Weighted Anderson clusters for the spin-(½, 1, 1, ½) Heisenberg chain of linked tetrahedra

Each cell n ∈ ℤ has spins aₙ, bₙ, cₙ and dₙ of lengths ½, 1, 1 and ½ (ħ = 1), and

H = Σₙ [aₙ·bₙ + aₙ·cₙ + aₙ·dₙ + bₙ·cₙ + bₙ·dₙ + cₙ·dₙ + 1.5 dₙ·aₙ₊₁].

Bound the ground-state energy per cell, e, by sharing each coupling among its copies in a finite cluster, equally and then optimally.

Gaps come from the printed, rounded bounds.

If the translates of K add up to H, then e is at least K's lowest level. All bounds are verified and rounded outwards. On the consecutive sites a₁, b₁, c₁, d₁, a₂, b₂ (written a₁…b₂), equal shares give

K = (1/2) (a₁·b₁ + a₂·b₂) + a₁·c₁ + a₁·d₁ + b₁·c₁ + b₁·d₁ + c₁·d₁ + (3/2) d₁·a₂.

The sectors of K begin at −(23 + 2√15)/8 ≈ −3.8432 for total spin ½ (13 multiplets), −3.487 for 3/2 (17), −2.285 for 5/2 (12), −0.219 for 7/2 (5) and 3.625 for 9/2 (1). So e ≥ −3.844.

The lowest multiplet has ⟨a₁·b₁⟩ = 0.50 and ⟨a₂·b₂⟩ = −0.74. To first order, moving part of a positive coupling to a copy with a higher mean raises the level. Optimizing and rounding gives

K = a₁·b₁ + a₁·c₁ + a₁·d₁ + b₁·c₁ + b₁·d₁ + c₁·d₁ + 1.5 d₁·a₂.

The sectors of K begin at −(21 + 2√7)/8 ≈ −3.2864 for total spin ½, −(21 + 2√7)/8 ≈ −3.2864 for 3/2, −2.215 for 5/2, −0.186 for 7/2 and 3.625 for 9/2. So e ≥ −3.287. These shares leave b₂ out altogether.

Matrix-product states of bond dimension χ give e ≤ −2.935 (χ = 2), −3.132 (χ = 4), −3.170 (χ = 8) and −3.201 (χ = 16 to 48). For 10 of the 21 clusters tried, picked by their results, the table has the lower bound with equal shares, that level's total spin, and the bound with optimized shares. A gap is the distance to −3.201 as a fraction of |e| ≈ 3.201.

cluster | spins | states | equal shares | total spin | gap | optimized | gap | time
a₁…a₂ | 5 | 72 | −3.287 | degenerate | 2.7% | −3.287 | 2.7% | 0.02 s
d₁…a₃ | 6 | 144 | −3.287 | 0 | 2.7% | −3.287 | 2.7% | 0.02 s
a₁…c₂ | 7 | 648 | −3.287 | degenerate | 2.7% | −3.287 | 2.7% | 0.02 s
a₁…d₂ | 8 | 1296 | −3.287 | degenerate | 2.7% | −3.287 | 2.7% | 0.03 s
a₁…a₃ | 9 | 2592 | −3.252 | degenerate | 1.6% | −3.223 | 0.69% | 0.09 s
d₁…d₃ | 9 | 2592 | −3.252 | degenerate | 1.6% | −3.223 | 0.69% | 0.09 s
b₁…b₃ | 9 | 3888 | −3.746 | 1 | 17% | −3.287 | 2.7% | 0.4 s
c₁…c₃ | 9 | 3888 | −3.746 | 1 | 17% | −3.287 | 2.7% | 0.3 s
d₁…a₄ | 10 | 5184 | −3.247 | 0 | 1.4% | −3.223 | 0.69% | 0.4 s
c₁…a₄ | 11 | 15552 | −3.500 | 1 | 9.3% | −3.223 | 0.69% | 1 s

So −3.223 ≤ e ≤ −3.201. The lower bound comes from the row a₁…a₃, whose shares are listed below. The cluster b₁…b₃, which cuts a₁·b₁, a₁·c₁, a₁·d₁ on the left and a₃·c₃, a₃·d₃, b₃·c₃, b₃·d₃ on the right, leaves an optimized gap of 0.086, which is 3.9 times the 0.022 of a₁…a₃, which cuts d₀·a₁ on the left and a₃·b₃, a₃·c₃, a₃·d₃ on the right. On a₁…a₃ optimizing gains 0.029. With the rest kept equal, reweighting aₙ·bₙ, aₙ·cₙ, aₙ·dₙ, bₙ·cₙ, bₙ·dₙ and cₙ·dₙ alone recovers 61% of the unrounded gain; dₙ·aₙ₊₁ alone, 94% (separate gains need not add up).

On a₁…a₃, the rounded shares below, listed from left to right, prove e ≥ −3.223. At the optimum, some state of the lowest level gives all copies of a term one mean. The means are uncertified.

term | copies' means at equal shares (averaged over several lowest states) | new shares | common mean at the optimum | trial state
aₙ·bₙ | −0.25, 0.00 | 0.15, 0.85 | 0.000 | 0.000
aₙ·cₙ | −0.25, 0.00 | 0.15, 0.85 | 0.000 | 0.000
aₙ·dₙ | −0.13, −0.20 | 0.41, 0.59 | −0.246 | −0.171
bₙ·cₙ | −1.50, −2.00 | 0.35, 0.65 | −2.000 | −2.000
bₙ·dₙ | −0.13, 0.00 | 0.54, 0.46 | 0.000 | 0.000
cₙ·dₙ | −0.13, 0.00 | 0.54, 0.46 | 0.000 | 0.000
dₙ·aₙ₊₁ | −0.58, −0.70 | 1.16, 0.34 | −0.651 | −0.687

Periodic rings have the uncertified energies per cell −3.2864 for 2 cells (below [−3.223, −3.201]) and −3.2226 for 3 (inside).

With coupling J on dₙ·aₙ₊₁, the cluster a₁…b₂ has these rounded best shares. The upper bounds use χ ≤ 16.

J | equal-share bound | shares of aₙ·bₙ | e ≥ | e ≤
0.375 | −3.519 | 1, 0 | −2.78125 | −2.764
0.75 | −3.580 | 1, 0 | −2.889 | −2.813
2.25 | −4.249 | 1, 0 | −3.789 | −3.734
3 | −4.727 | 1, 0 | −4.323 | −4.284